Temple's bound as a function of the coupling for a Coulomb-plus-linear potential in five dimensions

(a) A particle in five dimensions has H = −∇² + V with V = −12/r + gP and P = r (ħ²/2m = 1). E₀ is its lowest energy with angular momentum ℓ = 1. Enclose E₀ by explicit functions of a small g ≥ 0.
(b) As in (a), with V = −20/r + gP and ℓ = 3.

Bounds are rounded outwards (lower ones down, upper ones up). Percentage gaps come from the rounded numbers as printed.

(a) Writing ψ = rYf(r), with Y a spherical harmonic, makes f a radial function in 7 dimensions, with ∇²f = f″ + 6f′/r and weight r⁶.

At g = 0, φ = e^(−2r) has energy −4 and the next level is −9/4. As P ≥ 0, the next level stays at or above −9/4. Averaging over the normalized φ², ⟨rⁿ⁺¹⟩/⟨rⁿ⟩ = (n + 7)/4, so ⟨r⟩ = 7/4, ⟨r²⟩ = 7/2, ⟨r³⟩ = 63/8, ⟨r⁴⟩ = 315/16, ⟨r⁵⟩ = 3465/64 and ⟨r⁶⟩ = 10395/64. Then
  ⟨P⟩ = ⟨r⟩ = 7/4
  ⟨P²⟩ = ⟨r²⟩ = 7/2
so for g < 1, Temple's inequality puts E₀ between η = 7g/4 − 4 and η − (7/16)g²/(7/4 − 7g/4).

The state f = (1 + gh)φ with h = 7/16 − r²/8 has ⟨h⟩ = 0 and cancels the first order, leaving (H − η)f = g²Rφ with R = (P − 7/4)h = −r³/8 + 7r²/32 + 7r/16 − 49/64. Here
  ⟨h²⟩ = ⟨r⁴/64 − 7r²/64 + 49/256⟩ = 315/1024 − 49/128 + 49/256 = 119/1024
  ⟨R⟩ = ⟨−r³/8 + 7r²/32 + 7r/16 − 49/64⟩ = −63/64 + 49/64 + 49/64 − 49/64 = −7/32
  ⟨hR⟩ = ⟨r⁵/64 − 7r⁴/256 − 7r³/64 + 49r²/256 + 49r/256 − 343/1024⟩ = 3465/4096 − 2205/4096 − 441/512 + 343/512 + 343/1024 − 343/1024 = 119/1024
  ⟨R²⟩ = ⟨r⁶/64 − 7r⁵/128 − 63r⁴/1024 + 49r³/128 − 147r²/1024 − 343r/512 + 2401/4096⟩ = 10395/4096 − 24255/8192 − 19845/16384 + 3087/1024 − 1029/2048 − 2401/2048 + 2401/4096 = 4781/16384
So the squared norm is N = 1 + 119g²/1024, and the form of H − η is q = 119g³/1024 − 7g²/32. With Δ = 7/4 − 7g/4, Temple's inequality reads (Δq − g⁴⟨R²⟩)/(ΔN − q) ≤ E₀ − η ≤ q/N while ΔN > q, that is
  (−49g²/128 + 2401g³/4096 − 8113g⁴/16384)/(7/4 − 7g/4 + 1729g²/4096 − 1309g³/4096) ≤ E₀ − η ≤ (119g³/1024 − 7g²/32)/(1 + 119g²/1024)
Both sides start with the second-order term −7g²/32.

At three couplings, the last bounds on E₀ and their gap as a share of the second-order term are
g | lower | upper | numerical (uncertified) | size of that term | gap
1/10 | −3.8270847 | −3.8270688 | −3.8270801 | 0.00219 | 0.73%
1/4 | −3.57503 | −3.57427 | −3.57466 | 0.0137 | 5.5%
1/2 | −3.1818 | −3.1640 | −3.1692 | 0.0547 | 33%

(b) Writing ψ = r³Yf(r), with Y a spherical harmonic, makes f a radial function in 11 dimensions, with ∇²f = f″ + 10f′/r and weight r¹⁰.

At g = 0, φ = e^(−2r) has energy −4 and the next level is −25/9. As P ≥ 0, the next level stays at or above −25/9. Averaging over the normalized φ², ⟨rⁿ⁺¹⟩/⟨rⁿ⟩ = (n + 11)/4, so ⟨r⟩ = 11/4, ⟨r²⟩ = 33/4, ⟨r³⟩ = 429/16, ⟨r⁴⟩ = 3003/32, ⟨r⁵⟩ = 45045/128 and ⟨r⁶⟩ = 45045/32. Then
  ⟨P⟩ = ⟨r⟩ = 11/4
  ⟨P²⟩ = ⟨r²⟩ = 33/4
so for g < 4/9, Temple's inequality puts E₀ between η = 11g/4 − 4 and η − (11/16)g²/(11/9 − 11g/4).

The state f = (1 + gh)φ with h = 33/32 − r²/8 has ⟨h⟩ = 0 and cancels the first order, leaving (H − η)f = g²Rφ with R = (P − 11/4)h = −r³/8 + 11r²/32 + 33r/32 − 363/128. Here
  ⟨h²⟩ = ⟨r⁴/64 − 33r²/128 + 1089/1024⟩ = 3003/2048 − 1089/512 + 1089/1024 = 825/2048
  ⟨R⟩ = ⟨−r³/8 + 11r²/32 + 33r/32 − 363/128⟩ = −429/128 + 363/128 + 363/128 − 363/128 = −33/64
  ⟨hR⟩ = ⟨r⁵/64 − 11r⁴/256 − 33r³/128 + 363r²/512 + 1089r/1024 − 11979/4096⟩ = 45045/8192 − 33033/8192 − 14157/2048 + 11979/2048 + 11979/4096 − 11979/4096 = 825/2048
  ⟨R²⟩ = ⟨r⁶/64 − 11r⁵/128 − 143r⁴/1024 + 363r³/256 − 1815r²/2048 − 11979r/2048 + 131769/16384⟩ = 45045/2048 − 495495/16384 − 429429/32768 + 155727/4096 − 59895/8192 − 131769/8192 + 131769/16384 = 42999/32768
So the squared norm is N = 1 + 825g²/2048, and the form of H − η is q = 825g³/2048 − 33g²/64. With Δ = 11/9 − 11g/4, Temple's inequality reads (Δq − g⁴⟨R²⟩)/(ΔN − q) ≤ E₀ − η ≤ q/N while ΔN > q, that is
  (−121g²/192 + 11737g³/6144 − 79299g⁴/32768)/(11/9 − 11g/4 + 6193g²/6144 − 12375g³/8192) ≤ E₀ − η ≤ (825g³/2048 − 33g²/64)/(1 + 825g²/2048)
Both sides start with the second-order term −33g²/64.

At three couplings, the last bounds on E₀ and their gap as a share of the second-order term are
g | lower | upper | numerical (uncertified) | size of that term | gap
1/23 | −3.8813792 | −3.8813756 | −3.8813780 | 0.000975 | 0.37%
1/9 | −3.700409 | −3.700228 | −3.700321 | 0.00637 | 2.8%
1/5 | −3.46970 | −3.46712 | −3.46800 | 0.0206 | 13%